The spin of seven strongly repelling electrons on a Möbius ladder with 4 rungs

The eight sites have one orbital each, and the 12 bonds are 1–2–…–8, 1–5, 1–8, 2–6, 3–7 and 4–8. The Hamiltonian is H = −t Σ hᵢⱼ + U Σ nᵢ↑nᵢ↓, where hᵢⱼ = Σσ (c†ᵢσ cⱼσ + h.c.) hops along a bond. Here t = 1, so energies are in units of t.

This finite Hubbard model holds seven electrons, and E(S) is its lowest energy with total spin S. Which spin does the ground state have at large U, and from which U on can that be proved?

Each U that suffices for the proof is rounded up, as are bounds marked ≤. Ratios come from the printed numbers.

The one-electron levels are −3, −1 (twice), −0.4142 (twice), 1 and 2.4142 (twice). The fully polarized state fills the lowest seven, for an energy of −2.4142 at any U. There is one hole, and the product of the matrix elements −t is negative around the loop through sites 1, 2, 3, 4 and 5, so Nagaoka's sign condition fails. Let T be the hopping, P project on states with no doubly occupied site, and Q = 1 − P. At U = ∞ only PTP is left.

S | multiplets in P | in Q | lowest of T | lowest of PTP
1/2 | 112 | 2240 | −10.4142 | −2.8368
3/2 | 112 | 1232 | −9.8284 | −2.7757
5/2 | 48 | 168 | −7.8284 | −2.7321
7/2 | 8 | 0 | −2.4142 | −2.4142

The doublet wins at U = ∞, and since that state feels no repulsion, its energy E* ≈ −2.8368 is an upper bound at every U. For another spin, let γ be the height of PTP above E*, and κ the depth of T below E*, so that Q(H − E*)Q ≥ U − κ. With B = QTP, the Schur complement shows that this spin lies above E* once U > κ + ‖B(PTP − E*)⁻¹B†‖, and more crudely once U > κ + ‖B‖²/γ. For S = 3/2 the crude value is about 6.9916 + 21.95/0.0611. Keeping all of QHQ gives the exact U at which the spin passes E*. Each value is rounded up and verified (1.8 s in all), and covers every larger U. S = 7/2 has no states in Q, and stays above E*.

S | κ | γ | ‖B‖² | U that suffices: crude | with the resolvent | with all of QHQ
3/2 | 6.9916 | 0.0611 | 21.95 | 367 | 221 | 214
5/2 | 4.9916 | 0.1047 | 12.84 | 128 | 125 | 120

So the ground state is a doublet for every U ≥ 214. The crude test asks for 1.71 times that, and the resolvent for 1.03 times. The doublet's own energy is lower at finite U, and an upper bound found at one U holds for all smaller U. Using it in place of E* extends the proof a step at a time.

from U | E(1/2) ≤ | first other spin to reach it | proved down to U
214 | −2.8871 | 3/2 | 120
120 | −2.9275 | 3/2 | 89.2
89.2 | −2.9601 | 3/2 | 74.2
74.2 | −2.9863 | 3/2 | 65.4
65.4 | −3.0078 | 3/2 | 59.7
59.7 | −3.0253 | 3/2 | 55.8
55.8 | −3.0395 | 3/2 | 52.9
52.9 | −3.0516 | 3/2 | 50.8

Together these prove S = 1/2 for all U ≥ 50.8, where we stop. Uncertified values of E(S) − E*, for the spins that depend on U, are:

U | S = 1/2 | S = 3/2 | S = 5/2
10 | −1.538 | −1.456 | −1.162
20 | −0.677 | −0.688 | −0.528
50 | −0.229 | −0.219 | −0.146
100 | −0.110 | −0.073 | −0.020
200 | −0.054 | −0.004 | 0.042
500 | −0.021 | 0.036 | 0.080
1000 | −0.011 | 0.049 | 0.092

Other electron numbers N < 8 go the same way.

N | E* | other S | κ | γ | ‖B‖² | U with the resolvent | with all of QHQ
2 | −5.2824 (S = 0) | 1 | −1.2824 | 1.2824 | 0.00 | 0 | 0
3 | −5.6529 (S = 1/2) | 3/2 | −0.6529 | 0.6529 | 0.00 | 0 | 0
4 | −5.9867 (S = 1) | 0 | 2.0133 | 0.0373 | 20.76 | 239 | 233
4 | the same | 2 | −0.5725 | 0.5725 | 0.00 | 0 | 0
5 | −5.8818 (S = 3/2) | 1/2 | 3.1182 | 0.3264 | 21.91 | 33.7 | 28.3
5 | the same | 5/2 | −0.0534 | 0.0534 | 0.00 | 0 | 0
6 | −4.8284 (S = 3) | 0 | 5.1716 | 0.1759 | 26.40 | 89.2 | 82.9
6 | the same | 1 | 4.5858 | 0.1738 | 22.60 | 67.7 | 61.9
6 | the same | 2 | 4.0000 | 0.0585 | 14.14 | 194 | 189